# Bounds from the two-particle reduced Hamiltonian: 8 electrons in 6 orbitals of nitromethane

Nitromethane (CH₃NO₂, SMILES C[N+](=O)[O-], with its heavy atoms numbered from the left). Bond lengths in Å: N–O3, N–O4 1.20. We keep 8 electrons in 6 localized RHF/6-31G orbitals, and freeze the other 24. Filled in the mean field: 1 = σ(N–O3), 2 = π(N–O3), 3 = π(N–O4), 4 = p(O3). Empty: 5 = π*(O3–N–O4), 6 = σ*(N–O3). Only the repulsion integrals that round to at least 20 millihartree in size are kept, and the mean field of the others is included in h.

H = Σ h_pq E_pq + ½ Σ (pq|rs) (E_pq E_rs − δ_qr E_ps), where E_pq = a†_p↑ a_q↑ + a†_p↓ a_q↓. It is defined by these rounded integrals, in units of 10 millihartree, with h_pq = h_qp and (pq|rs) = (qp|rs) = (rs|pq). Any others are zero.
h11 = −538, h22 = −418, h33 = −316, h44 = −427, h55 = −349, h66 = −389, h14 = −1, h16 = 30, h23 = −17, h25 = −30, h35 = 46
(11|11) = 90, (11|22) = 62, (11|33) = 38, (11|44) = 63, (11|55) = 56, (11|66) = 80, (22|22) = 60, (22|33) = 33, (22|44) = 60, (22|55) = 49, (22|66) = 61, (33|33) = 60, (33|44) = 28, (33|55) = 49, (33|66) = 38, (44|44) = 77, (44|55) = 44, (44|66) = 63, (55|55) = 55, (55|66) = 55, (66|66) = 78
(12|12) = 6, (14|14) = 5, (15|15) = 2, (16|16) = 20, (23|23) = 3, (24|24) = 3, (25|25) = 14, (26|26) = 3, (35|35) = 14, (46|46) = 3, (56|56) = 3
(11|23) = 4, (11|25) = 2, (11|35) = −13, (22|16) = −8, (22|25) = 10, (22|35) = −10, (33|16) = 7, (33|25) = −10, (33|35) = 10, (44|16) = −16, (44|23) = −2, (44|25) = 16, (44|35) = −8, (55|16) = 5, (55|23) = 3, (55|25) = −4, (55|35) = −4, (66|16) = −3, (66|23) = 3, (66|25) = 4, (66|35) = −12
(12|36) = 2, (12|56) = −4, (14|46) = −3, (15|26) = −2, (16|23) = 5, (16|25) = −13, (16|35) = −2, (23|25) = −5, (23|35) = −5, (24|45) = 2, (36|56) = −2

Proved bounds are rounded outwards, and the gaps between them come from the printed numbers. Means, estimates and other approximate numbers below are rounded one at a time, so a list of them can miss its exact total in the last digit, and one that shows as zero may just be small. The bounds and gains that are used to compare choices come from unrounded coefficients, so a proof with rounded ones can differ from them. Choices that are combined are tuned again together, so their gains do not simply add.

The aim is to bound the lowest energy E of 8 electrons from below, with a proof that diagonalizes only a two-particle matrix.

## A trial state

H is small enough to diagonalize numerically, so we use the ground state and its energy to choose a short trial state, allowing up to nine configurations and 36 determinants in all. For an upper bound, mix these configurations, where |↑0222↓⟩ means a†_1↑ a†_3↑ a†_3↓ a†_4↑ a†_4↓ a†_5↑ a†_5↓ a†_6↓ acting on the vacuum, and so on:
φ1 = |222200⟩
φ2 = |↑↑22↓↓⟩ − 2|↑↓22↑↓⟩ + |↑↓22↓↑⟩ + |↓↑22↑↓⟩ − 2|↓↑22↓↑⟩ + |↓↓22↑↑⟩
φ3 = |220220⟩
φ4 = |202220⟩
φ5 = |022202⟩
φ6 = |↑0222↓⟩ − |↓0222↑⟩
φ7 = |2↑↓220⟩ − |2↓↑220⟩
φ8 = |↑↑↓22↓⟩ − |↑↓↑22↓⟩ − |↓↑↓22↑⟩ + |↓↓↑22↑⟩
φ9 = |002222⟩
The determinant |222200⟩ has the energy −2·538 − 2·418 − 2·316 − 2·427 + 90 + 60 + 60 + 77 + 4·62 + 4·38 + 4·63 + 4·33 + 4·60 + 4·28 − 2·6 − 2·5 − 2·3 − 2·3 = −2009. By the Slater–Condon rules, the lower triangle of ⟨φi|H + 2009|φj⟩ is
φ1: 0
φ2: −78, 2466
φ3: 14, 0, 103
φ4: 14, −54, 3, 101
φ5: 20, −54, 0, 0, 292
φ6: 0, −78, 0, 50, 0, 518
φ7: 0, 12, −14, −14, 0, 20, 156
φ8: 0, −78, 20, 16, 0, −32, 40, 946
φ9: 0, −78, 0, 20, 14, 44, 0, 20, 385
Take ψ = 100 φ1 + 3 φ2 − 13 φ3 − 13 φ4 − 6 φ5 + 2 φ6 − 3 φ7 + φ8 + φ9. Then ⟨ψ|H + 2009|ψ⟩ = −73329 and ⟨ψ|ψ⟩ = 10513, so E ≤ −2009 − 73329/10513 ≤ −2015.97.

## Putting every pair in the lowest pair state

Each of N particles belongs to N − 1 pairs, so H is the sum over all pairs of M/(N − 1), where M = h(1) + h(2) + (N − 1) v(1, 2) is Coleman's reduced Hamiltonian for two particles, and v is the repulsion. If M's lowest eigenvalue is m, then M − m is a sum of projectors on pair states, each of which contributes the square of an operator that removes a pair. There are N(N − 1)/2 pairs, so E ≥ N m/2.

Write s12 for the singlet pair state of orbitals 1 and 2, t12 for their triplets, and so on. The diagonal of M is 2 h_pp + (N − 1)(pp|pp) for s_pp, and h_pp + h_qq + (N − 1)((pp|qq) ± (pq|pq)) for s_pq and t_pq. All eigenvalues below include the off-diagonal elements too, and were bounded in exact arithmetic.

With N = 8 electrons, the diagonal is
s11 −446, s12 −480, s13 −588, s14 −489, s15 −481, s16 −227, s22 −416, s23 −482, s24 −404, s25 −326, s26 −359, s33 −212, s34 −547, s35 −224, s36 −439, s44 −315, s45 −468, s46 −354, s55 −313, s56 −332, s66 −232
t12 −564, t13 −588, t14 −559, t15 −509, t16 −507, t23 −524, t24 −446, t25 −522, t26 −401, t34 −547, t35 −420, t36 −439, t45 −468, t46 −396, t56 −374
Its lowest singlet and triplet eigenvalues are at least −633.33 and −633.92, so E ≥ −4·633.92 = −2535.68.

The same can be done with the 4 holes. The completely filled state has the energy −1490. Holes repel each other as electrons do, and their one-particle matrix is minus the Fock matrix of that state, h′_pq = −h_pq − Σ_r (2 (pq|rr) − (pr|rq)):
h′11 = −117, h′22 = −143, h′33 = −99, h′44 = −155, h′55 = −179, h′66 = −254, h′14 = 1, h′16 = −6, h′23 = 1, h′25 = −3, h′35 = 27

With N = 4 holes, the diagonal is
s11 36, s12 −56, s13 −102, s14 −68, s15 −122, s16 −71, s22 −106, s23 −134, s24 −109, s25 −133, s26 −205, s33 −18, s34 −170, s35 −89, s36 −239, s44 −79, s45 −202, s46 −211, s55 −193, s56 −259, s66 −274
t12 −92, t13 −102, t14 −98, t15 −134, t16 −191, t23 −152, t24 −127, t25 −217, t26 −223, t34 −170, t35 −173, t36 −239, t45 −202, t46 −229, t56 −277
Its lowest singlet and triplet eigenvalues are at least −288.24 and −283.98, so E ≥ −1490 − 2·288.24 = −2066.48.

Holes do better, so go on with holes. The bound is still about 50.5 below the upper bound.

## Limits on how the pairs can be distributed

From now on let s12 and t12 also stand for the mean numbers of hole pairs in those states, and n1 for the mean number of holes in orbital 1. Counting pairs gives 3 n1 = 2 s11 + Σ_q (s1q + t1q), over q ≠ 1. The bound lets all 6 pairs sit in one state, which fermions can't do. None of these quantities can be negative:
- 3 − Σ s, summed over all singlet states, which is half the excess of the total spin squared over its least value.
- 1 − n_p + s_pp, 2 − n_p − n_q + 2 s_pq and 6 − 3 n_p − 3 n_q + 2 t_pq, from squaring the operators that add a pair of holes (the D condition).
- n_p − 2 s_pp, n_p + s_pq − t_pq and 3 n_p − 3 s_pq − t_pq, from squaring the operators that flip a spin in p, or move a particle from p to q without or with a spin matrix (the G condition).
Subtracting any positive multiples of them from H only lowers it, and changes only the diagonal of M and a constant. Subtracting x s_pq or x t_pq lowers that element by 3x, and subtracting x n_p lowers each element by x for each of its particles in p.

Optimizing all 103 quantities together shows that they could raise the bound to about −2039.69 (computed, not proved), and we look for a short proof that comes close to that. We add a few quantities at a time, and stop when the rest would close little of the gap to the upper bound.

## Round 1

The bound so far would be reached by about these numbers of pairs, after sharing out any under 0.1 among the rest:
s11 = 0.19, s66 = 5.81
They imply n ≈ (0.13, 0.00, 0.00, 0.00, 0.00, 3.87), against (0.02, 0.05, 0.03, 0.00, 1.92, 1.98) in ψ. That puts more than two holes in orbital 6. By itself a quantity can help only if it is negative for these numbers, and it can be used most heavily if it is nearly zero in ψ. Each table has a selection of the quantities not yet subtracted. Of those that are clearly negative, it has up to seven that are most negative compared with their effect on M, and any with Σ s. Of those that are clearly positive, it has the one that is smallest in ψ. The last column is what each quantity would add alone, with the best multiples (computed, not proved).

| quantity | for these numbers | in ψ | gain |
| --- | --- | --- | --- |
| 3 − Σ s | −3.00 | 0.00 | 4.3 |
| n6 − 2 s66 | −7.75 | 0.01 | 6.8 |
| n1 + s15 − t15 | 0.13 | 0.00 | 0.0 |
| 6 − 3 n1 − 3 n6 + 2 t16 | −6.00 | 0.01 | 8.5 |
| 6 − 3 n2 − 3 n6 + 2 t26 | −5.62 | 0.04 | 8.3 |
| 6 − 3 n3 − 3 n6 + 2 t36 | −5.62 | 0.05 | 8.2 |
| 6 − 3 n4 − 3 n6 + 2 t46 | −5.62 | 0.06 | 8.2 |
| 6 − 3 n5 − 3 n6 + 2 t56 | −5.62 | 0.01 | 4.1 |

Optimizing these together, and leaving out those that add little, leads us to subtract
1.5(6 − 3 n1 − 3 n6 + 2 t16)

This leaves the constant 9 to pay, and the diagonal of M becomes
s11 45, s12 −51.5, s13 −97.5, s14 −63.5, s15 −117.5, s16 −62, s22 −106, s23 −134, s24 −109, s25 −133, s26 −200.5, s33 −18, s34 −170, s35 −89, s36 −234.5, s44 −79, s45 −202, s46 −206.5, s55 −193, s56 −254.5, s66 −265
t12 −87.5, t13 −97.5, t14 −93.5, t15 −129.5, t16 −191, t23 −152, t24 −127, t25 −217, t26 −218.5, t34 −170, t35 −173, t36 −234.5, t45 −202, t46 −224.5, t56 −272.5
Its lowest singlet and triplet eigenvalues are at least −279.37 and −279.48, so E ≥ −1490 − 2·279.48 − 9 = −2057.96.

## Round 2

The bound so far would be reached by about these numbers of pairs, after sharing out any under 0.1 among the rest:
t12 = 0.14, t56 = 5.86
They imply n ≈ (0.05, 0.05, 0.00, 0.00, 1.95, 1.95).

| quantity | for these numbers | in ψ | gain |
| --- | --- | --- | --- |
| 3 − Σ s | 3.00 | 0.00 | 0.0 |
| 1 − n5 + s55 | −0.95 | 0.04 | 14.0 |
| 1 − n6 + s66 | −0.95 | 0.00 | 12.6 |
| n1 + s12 − t12 | −0.09 | 0.02 | 1.5 |
| n2 + s12 − t12 | −0.09 | 0.05 | 0.4 |
| 2 − n5 − n6 + 2 s56 | −1.91 | 0.02 | 3.4 |
| n5 + s56 − t56 | −3.91 | 0.02 | 6.8 |
| n6 + s56 − t56 | −3.91 | 0.08 | 6.6 |

Optimizing these together with the ones subtracted earlier, and leaving out those that add little, leads us to subtract, in all,
12.4(1 − n5 + s55) + 8(6 − 3 n1 − 3 n6 + 2 t16) + 1.4(n5 + s56 − t56)

This leaves the constant 60.4 to pay, and the diagonal of M becomes
s11 84, s12 −32, s13 −78, s14 −44, s15 −87, s16 −23, s22 −106, s23 −134, s24 −109, s25 −122, s26 −181, s33 −18, s34 −170, s35 −78, s36 −215, s44 −79, s45 −191, s46 −187, s55 −208.2, s56 −228.2, s66 −226
t12 −68, t13 −78, t14 −74, t15 −99, t16 −191, t23 −152, t24 −127, t25 −206, t26 −199, t34 −170, t35 −162, t36 −215, t45 −191, t46 −205, t56 −237.8
Its lowest singlet and triplet eigenvalues are at least −245.46 and −245.45, so E ≥ −1490 − 2·245.46 − 60.4 = −2041.32.

## Where the slack is

As we saw, all the quantities together give about −2039.69. They only change the diagonal of M. The full D, Q and G conditions, whose squares also mix different orbitals, would give about −2016.57 with the same limit on the spin (both computed, not proved).

The lower bound is at most 25.35 below the upper bound. Evaluating each nonnegative part in ψ shows where that slack lies.

| part | slack |
| --- | --- |
| 12.4(1 − n5 + s55) | 0.44 |
| 8(6 − 3 n1 − 3 n6 + 2 t16) | 0.04 |
| 1.4(n5 + s56 − t56) | 0.03 |
| the pairs above the lowest eigenvalue of M | 24.84 |

## Result

So −2041.32 ≤ E ≤ −2015.97 is proved for this Hamiltonian. The window is 25.35 wide (about 254 millihartree). Diagonalizing in floating point gives E ≈ −2016.32, which isn't part of the proof.

# The same method for 6 electrons in 5 orbitals of thioformaldehyde with the three bonds at C each 16° out of plane

Thioformaldehyde (CH₂S, SMILES C=S), with the three bonds at C each 16° out of plane. Its heavy atoms lie in the xy plane. Bond lengths in Å: C–S 1.61; C–H4 1.08. We keep 6 electrons in 5 localized RHF/6-31G* orbitals, and freeze the other 18. Filled in the mean field: 1 = σ(C–H4), 2 = π(C–S), 3 = pz(S). Empty: 4 = π*(C–S), 5 = σ*(C–H4).

H = Σ h_pq E_pq + ½ Σ (pq|rs) (E_pq E_rs − δ_qr E_ps), where E_pq = a†_p↑ a_q↑ + a†_p↓ a_q↓. It is defined by these rounded integrals, in units of 10 millihartree, with h_pq = h_qp and (pq|rs) = (qp|rs) = (rs|pq). Any others are zero.
h11 = −259, h22 = −220, h33 = −203, h44 = −204, h55 = −167, h12 = 2, h13 = −7, h14 = 3, h15 = −17, h24 = −10, h35 = −2, h45 = −4
(11|11) = 70, (11|22) = 34, (11|33) = 25, (11|44) = 40, (11|55) = 64, (22|22) = 41, (22|33) = 36, (22|44) = 41, (22|55) = 34, (33|33) = 47, (33|44) = 34, (33|55) = 25, (44|44) = 45, (44|55) = 39, (55|55) = 64
(12|12) = 2, (14|14) = 3, (15|15) = 16, (23|23) = 2, (24|24) = 13, (25|25) = 1, (34|34) = 1, (35|35) = 1, (45|45) = 2
(11|12) = −1, (11|13) = −1, (11|14) = −1, (11|15) = 1, (11|24) = 12, (11|25) = 2, (11|35) = 3, (22|13) = 1, (22|15) = 6, (22|24) = 1, (22|25) = −1, (33|13) = 1, (33|15) = 3, (33|24) = −7, (33|25) = −1, (33|35) = −2, (44|12) = 1, (44|13) = 1, (44|15) = 8, (44|24) = 5, (55|12) = −1, (55|13) = −1, (55|14) = −1, (55|15) = −1, (55|24) = 11, (55|25) = 2, (55|35) = 3
(12|14) = 2, (12|15) = 1, (12|24) = 1, (12|25) = 1, (12|45) = 1, (13|15) = 1, (14|15) = 1, (14|24) = 1, (14|25) = 1, (14|45) = 2, (15|24) = 4, (15|25) = −1, (15|35) = −1, (23|34) = −1, (24|25) = 1, (24|35) = 2, (25|45) = 1

The aim is to bound the lowest energy E of 6 electrons from below, with a proof that diagonalizes only a two-particle matrix.

## A trial state

H is small enough to diagonalize numerically, so we use the ground state and its energy to choose a short trial state, allowing up to nine configurations and 36 determinants in all. For an upper bound, mix these configurations, where |202↑↓⟩ means a†_1↑ a†_1↓ a†_3↑ a†_3↓ a†_4↑ a†_5↓ acting on the vacuum, and so on:
φ1 = |22200⟩
φ2 = |20220⟩
φ3 = |02202⟩
φ4 = |↑↑2↓↓⟩ − 2|↑↓2↑↓⟩ + |↑↓2↓↑⟩ + |↓↑2↑↓⟩ − 2|↓↑2↓↑⟩ + |↓↓2↑↑⟩
φ5 = |00222⟩
φ6 = |202↑↓⟩ − |202↓↑⟩
φ7 = |↑↓220⟩ − |↓↑220⟩
φ8 = |↑22↓0⟩ − |↓22↑0⟩
φ9 = |2↑↑↓↓⟩ − |2↑↓↓↑⟩ − |2↓↑↑↓⟩ + |2↓↓↑↑⟩
The determinant |22200⟩ has the energy −2·259 − 2·220 − 2·203 + 70 + 41 + 47 + 4·34 + 4·25 + 4·36 − 2·2 − 2·2 = −834. By the Slater–Condon rules, the lower triangle of ⟨φi|H + 834|φj⟩ is
φ1: 0
φ2: 13, 52
φ3: 16, 0, 178
φ4: 24, 18, 18, 1506
φ5: 0, 16, 13, 24, 226
φ6: 2, −10, 0, −12, −2, 204
φ7: −2, 4, 0, 30, −2, 2, 138
φ8: 2, −2, 0, −6, 0, −2, 18, 96
φ9: −8, −8, 0, −24, 0, 0, 0, 0, 468
Take ψ = 100 φ1 − 24 φ2 − 9 φ3 − φ4 + 2 φ5 − 2 φ6 + 3 φ7 − 3 φ8 + φ9. Then ⟨ψ|H + 834|ψ⟩ = −53578 and ⟨ψ|ψ⟩ = 10721, so E ≤ −834 − 53578/10721 ≤ −838.99.

## Putting every pair in the lowest pair state

All eigenvalues below include the off-diagonal elements too, and were bounded in exact arithmetic.

With N = 6 electrons, the diagonal is
s11 −168, s12 −299, s13 −337, s14 −248, s15 −26, s22 −235, s23 −233, s24 −154, s25 −212, s33 −171, s34 −232, s35 −240, s44 −183, s45 −166, s55 −14
t12 −319, t13 −337, t14 −278, t15 −186, t23 −253, t24 −284, t25 −222, t34 −242, t35 −250, t45 −186
Its lowest singlet and triplet eigenvalues are at least −340.47 and −344.33, so E ≥ −3·344.33 = −1032.99.

The same can be done with the 4 holes. The completely filled state has the energy −433. Holes repel each other as electrons do, and their one-particle matrix is minus the Fock matrix of that state, h′_pq = −h_pq − Σ_r (2 (pq|rr) − (pr|rq)):
h′11 = −116, h′22 = −93, h′33 = −80, h′44 = −130, h′55 = −201, h′12 = −1, h′13 = 4, h′14 = 1, h′15 = −14, h′24 = −26, h′25 = −2, h′35 = −4, h′45 = 6

With N = 4 holes, the diagonal is
s11 −22, s12 −101, s13 −121, s14 −117, s15 −77, s22 −63, s23 −59, s24 −61, s25 −189, s33 −19, s34 −105, s35 −203, s44 −125, s45 −208, s55 −210
t12 −113, t13 −121, t14 −135, t15 −173, t23 −71, t24 −139, t25 −195, t34 −111, t35 −209, t45 −220
Its lowest singlet and triplet eigenvalues are at least −228.87 and −221.84, so E ≥ −433 − 2·228.87 = −890.74.

Holes do better, so go on with holes. The bound is still about 51.8 below the upper bound.

## Limits on how the pairs can be distributed

From now on let s12 and t12 also stand for the mean numbers of hole pairs in those states, and n1 for the mean number of holes in orbital 1. Counting pairs gives 3 n1 = 2 s11 + Σ_q (s1q + t1q), over q ≠ 1. None of these quantities can be negative:
- 3 − Σ s, summed over all singlet states, which is half the excess of the total spin squared over its least value.
- 1 − n_p + s_pp, 2 − n_p − n_q + 2 s_pq and 6 − 3 n_p − 3 n_q + 2 t_pq, from squaring the operators that add a pair of holes (the D condition).
- n_p − 2 s_pp, n_p + s_pq − t_pq and 3 n_p − 3 s_pq − t_pq, from squaring the operators that flip a spin in p, or move a particle from p to q without or with a spin matrix (the G condition).
Subtracting x s_pq or x t_pq lowers that element by 3x, and subtracting x n_p lowers each element by x for each of its particles in p.

Optimizing all 71 quantities together shows that they could raise the bound to about −854.93 (computed, not proved), and we look for a short proof that comes close to that.

## Round 1

The bound so far would be reached by about these numbers of pairs, after sharing out any under 0.1 among the rest:
s11 = 0.2, s35 = 0.27, s45 = 0.82, s55 = 4.71
They imply n ≈ (0.13, 0.00, 0.09, 0.27, 3.50), against (0.02, 0.11, 0.00, 1.88, 1.98) in ψ. That puts more than two holes in orbital 5. The last column is what each quantity would add alone, with the best multiples (computed, not proved).

| quantity | for these numbers | in ψ | gain |
| --- | --- | --- | --- |
| 3 − Σ s | −3.00 | 0.00 | 7.0 |
| n5 − 2 s55 | −5.92 | 0.00 | 9.9 |
| 2 − n1 − n5 + 2 s15 | −1.64 | 0.00 | 14.0 |
| 6 − 3 n1 − 3 n5 + 2 t15 | −4.91 | 0.00 | 14.0 |
| n3 + s23 − t23 | 0.09 | 0.00 | 0.0 |
| 6 − 3 n2 − 3 n5 + 2 t25 | −4.51 | 0.05 | 13.3 |
| 6 − 3 n3 − 3 n5 + 2 t35 | −4.78 | 0.05 | 13.9 |
| 6 − 3 n4 − 3 n5 + 2 t45 | −5.33 | 0.00 | 6.6 |

Optimizing these together, and leaving out those that add little, leads us to subtract
11.7(2 − n1 − n5 + 2 s15)

This leaves the constant 23.4 to pay, and the diagonal of M becomes
s11 1.4, s12 −89.3, s13 −109.3, s14 −105.3, s15 −123.8, s22 −63, s23 −59, s24 −61, s25 −177.3, s33 −19, s34 −105, s35 −191.3, s44 −125, s45 −196.3, s55 −186.6
t12 −101.3, t13 −109.3, t14 −123.3, t15 −149.6, t23 −71, t24 −139, t25 −183.3, t34 −111, t35 −197.3, t45 −208.3
Its lowest singlet and triplet eigenvalues are at least −210.12 and −210.16, so E ≥ −433 − 2·210.16 − 23.4 = −876.72.

## Round 2

The bound so far would be reached by about these numbers of pairs, after sharing out any under 0.1 among the rest:
t25 = 0.13, t45 = 5.87
They imply n ≈ (0.00, 0.04, 0.00, 1.96, 2.00).

| quantity | for these numbers | in ψ | gain |
| --- | --- | --- | --- |
| 3 − Σ s | 3.00 | 0.00 | 0.0 |
| 1 − n4 + s44 | −0.96 | 0.06 | 3.2 |
| 1 − n5 + s55 | −1.00 | 0.01 | 2.2 |
| 2 − n2 − n5 + 2 s25 | −0.04 | 0.02 | 0.1 |
| n2 + s25 − t25 | −0.09 | 0.00 | 0.2 |
| 2 − n4 − n5 + 2 s45 | −1.96 | 0.00 | 1.1 |
| n4 + s45 − t45 | −3.91 | 0.02 | 2.0 |
| n5 + s45 − t45 | −3.87 | 0.12 | 1.6 |

Optimizing these together with the ones subtracted earlier, and leaving out those that add little, leads us to subtract, in all,
11.3(3 − Σ s) + 20.9(1 − n5 + s55) + 23.6(2 − n1 − n5 + 2 s15) + 8.1(2 − n2 − n5 + 2 s25) + 5.6(n4 + s45 − t45)

This leaves the constant 118.2 to pay, and the diagonal of M becomes
s11 59.1, s12 −35.4, s13 −63.5, s14 −65.1, s15 −108.5, s22 −12.9, s23 −17, s24 −24.6, s25 −143, s33 14.9, s34 −76.7, s35 −116.5, s44 −102.3, s45 −143.9, s55 −133.6
t12 −81.3, t13 −97.4, t14 −117, t15 −96.8, t23 −62.9, t24 −136.5, t25 −134.3, t34 −116.6, t35 −156.4, t45 −156.2
Its lowest singlet and triplet eigenvalues are at least −159.2 and −159.18, so E ≥ −433 − 2·159.2 − 118.2 = −869.6.

## Round 3

The bound so far would be reached by about these numbers of pairs, after sharing out any under 0.1 among the rest:
s15 = 0.27, s25 = 0.26, s45 = 1.04, s55 = 1.44, t34 = 0.11, t35 = 0.71, t45 = 2.17
They imply n ≈ (0.09, 0.09, 0.27, 1.11, 2.44).

| quantity | for these numbers | in ψ | gain |
| --- | --- | --- | --- |
| n5 − 2 s55 | −0.44 | 0.00 | 9.8 |
| 6 − 3 n1 − 3 n5 + 2 t15 | −1.60 | 0.00 | 13.3 |
| 6 − 3 n2 − 3 n5 + 2 t25 | −1.59 | 0.05 | 10.2 |
| 2 − n3 − n5 + 2 s35 | −0.72 | 0.02 | 2.5 |
| 6 − 3 n3 − 3 n5 + 2 t35 | −0.73 | 0.05 | 1.5 |
| n3 + s35 − t35 | −0.44 | 0.00 | 0.4 |
| 3 n3 − 3 s35 − t35 | 0.11 | 0.00 | 0.0 |
| 3 n4 − 3 s45 − t45 | −1.97 | 0.05 | 9.1 |

Optimizing these together with the ones subtracted earlier, and leaving out those that add little, leads us to subtract, in all,
6.7(6 − 3 n1 − 3 n5 + 2 t15) + 1.9(3 n3 − 3 s35 − t35) + 5.9(n4 + s45 − t45) + 6.1(3 n4 − 3 s45 − t45)

This leaves the constant 40.2 to pay, and the diagonal of M becomes
s11 18.2, s12 −80.9, s13 −106.6, s14 −121.1, s15 −36.8, s22 −63, s23 −64.7, s24 −85.2, s25 −168.9, s33 −30.4, s34 −134.9, s35 −171.5, s44 −173.4, s45 −174.9, s55 −169.8
t12 −92.9, t13 −106.6, t14 −139.1, t15 −173, t23 −76.7, t24 −163.2, t25 −174.9, t34 −140.9, t35 −188.9, t45 −188.1
Its lowest singlet and triplet eigenvalues are at least −191.16 and −191.17, so E ≥ −433 − 2·191.17 − 40.2 = −855.54.

## Where the slack is

As we saw, all the quantities together give about −854.93. They only change the diagonal of M. The full D, Q and G conditions, whose squares also mix different orbitals, would give about −839.50 with the same limit on the spin (both computed, not proved).

The lower bound is at most 16.55 below the upper bound.

| part | slack |
| --- | --- |
| 6.7(6 − 3 n1 − 3 n5 + 2 t15) | 0.03 |
| 1.9(3 n3 − 3 s35 − t35) | 0.00 |
| 5.9(n4 + s45 − t45) | 0.11 |
| 6.1(3 n4 − 3 s45 − t45) | 0.28 |
| the pairs above the lowest eigenvalue of M | 16.12 |
| rounding of the total and of the rows above | 0.01 |

## Result

So −855.54 ≤ E ≤ −838.99 is proved for this Hamiltonian. The window is 16.55 wide (about 166 millihartree). Diagonalizing in floating point gives E ≈ −839.26, which isn't part of the proof.